The first heavy-hole miniband of a GaAs/AlGaAs superlattice with seven layers in 13.4 nm

At zero in-plane momentum, a heavy hole's envelope u(z) has H = −(d/dz) p (d/dz) + V, with p = (38.1/m) meV nm² for a relative mass m. These model layers repeat without end:

layer | material | d (nm) | V (meV) | m
1 | Al0.4Ga0.6As | 1.2 | 200 | 0.39
2 | GaAs | 3 | 0 | 0.35
3 | Al0.1Ga0.9As | 1.5 | 50 | 0.36
4 | Al0.4Ga0.6As | 0.5 | 200 | 0.39
5 | GaAs | 3.5 | 0 | 0.35
6 | Al0.3Ga0.7As | 1.2 | 150 | 0.38
7 | Al0.1Ga0.9As | 2.5 | 50 | 0.36

Enclose miniband 1 for all Bloch vectors, in meV.

All bounds are rounded outwards (lower ones down, upper ones up). Widths, gaps and percentages come from the printed bounds.

A free (Neumann) cut lets u jump, so it can only lower the levels. A hard (Dirichlet) one forces u = 0, and can only raise them. Neither leaves any dependence on the Bloch vector. Cutting all seven interfaces leaves boxes with levels V + p(jπ/d)², from j = 0 if free and j = 1 if hard. Here p ≈ 97.69, 108.857, 105.83, 97.69, 108.857, 100.26, 105.83 and pπ²/d² ≈ 669.6, 119.4, 464.2, 3857, 87.70, 687.2, 167.1. Rounded outwards, the free levels start 0, 0 and the hard ones 88, 120.

Cutting through the middles of layers 1, 4 and 6 leaves three wells.

between layers | lowest free levels ≥ | lowest hard levels ≤
1 and 4 | 31.23 | 45.75, 171.48
4 and 6 | 23.35, 111.16 | 57.51
6 and 1 | 82.40 | 129.71

Sorted, these put miniband 1 in [23.35, 45.75] and miniband 2 above 31.23, which doesn't separate them.

Each level is certified by a count. A layer's solution with end values u and w gives ⟨H − E⟩ = a(u² + w²) − 2buw, where q = √(|E − V|/p), a = pq cot qd and b = pq/sin qd (hyperbolic if E < V). Adding these forms gives an exact Schur complement, a cyclic matrix in which neighbouring interfaces couple by −b (the last by +b if u is antiperiodic). So the levels below E number Σ ⌊qd/π⌋, over layers with E > V, plus that matrix's negative pivots (Wittrick–Williams).

By Floquet theory the bottom of miniband 1 is the first periodic level. At E = 31.48, with p and q unrounded in the later columns:

layer | E − V | q | qd | a | b
1 | −168.52 | 1.3134 | 1.576 | 139.772 | 55.435
2 | 31.48 | 0.5378 | 1.613 | −2.489 | 58.592
3 | −18.52 | 0.4183 | 0.627 | 79.581 | 66.130
4 | −168.52 | 1.3134 | 0.657 | 222.696 | 182.017
5 | 31.48 | 0.5378 | 1.882 | −18.840 | 61.496
6 | −118.52 | 1.0872 | 1.305 | 126.326 | 63.837
7 | −18.52 | 0.4183 | 1.046 | 56.747 | 35.499

From the interface before layer 1, the diagonal is 196.519, 137.283, 77.092, 302.277, 203.856, 107.486, 183.073 and the corner entry −35.499. These rounded entries have pivots 197, 122, 48.9, 213, 48.2, 29.0, 0.65, of the same signs as the exact ones, so the count is 0 + 0 = 0 and the bottom is above 31.48.

The top of miniband 1 is the first antiperiodic level. At E = 32:

layer | E − V | q | qd | a | b
1 | −168 | 1.3114 | 1.574 | 139.614 | 55.496
2 | 32 | 0.5422 | 1.627 | −3.294 | 59.112
3 | −18 | 0.4124 | 0.619 | 79.334 | 66.249
4 | −168 | 1.3114 | 0.656 | 222.614 | 182.056
5 | 32 | 0.5422 | 1.898 | −20.008 | 62.320
6 | −118 | 1.0849 | 1.302 | 126.156 | 63.908
7 | −18 | 0.4124 | 1.031 | 56.368 | 35.669

From the interface before layer 1, the diagonal is 195.982, 136.320, 76.040, 301.948, 202.606, 106.148, 182.524 and the corner entry 35.669. These rounded entries have pivots 196, 121, 47.1, 209, 43.8, 17.5, −1.3, of the same signs as the exact ones, so the count is 0 + 1 = 1 and the top is below 32.

Bisecting on the same count gives the levels for each choice of cut:

cut at | bottom ≥ | top ≤ | excess over the last row's width | time
every interface | 0 | 88 | 1.7×10⁴% | –
every barrier | 23.35 | 45.75 | 4292% | 0.3 s
middle of layer 1 only | 30.07 | 32.92 | 459% | 0.2 s on average
middle of layer 2 only | 26.39 | 35.92 | 1769% | –
middle of layer 3 only | 26.3 | 39.0 | 2390% | –
middle of layer 4 only | 27.1 | 40.8 | 2586% | –
middle of layer 5 only | 29.92 | 37.20 | 1327% | –
middle of layer 6 only | 28.85 | 33.70 | 851% | –
middle of layer 7 only | 31.455 | 32.018 | 10% | –
no cut | 31.485 | 31.995 | – | 0.1 s

The free cut in layer 4 loses about 4.4 at the bottom. Adding γu² just after it and subtracting γu² just before it changes nothing in the uncut crystal, but makes the bound 29.755 at γ = 15, 31.481 at γ = 29 and 25.592 at γ = 59 meV nm. These γ are chosen from the uncut crystal's edge state, as about half, once and twice its p(du/dz)/u ≈ 29.3 there.

With no cut, the bottom is also at most 31.486 and the top at least 31.994, so the width lies in [0.508, 0.510]. Miniband 2 starts in [42.473, 42.474], so the gap above lies in [10.478, 10.480].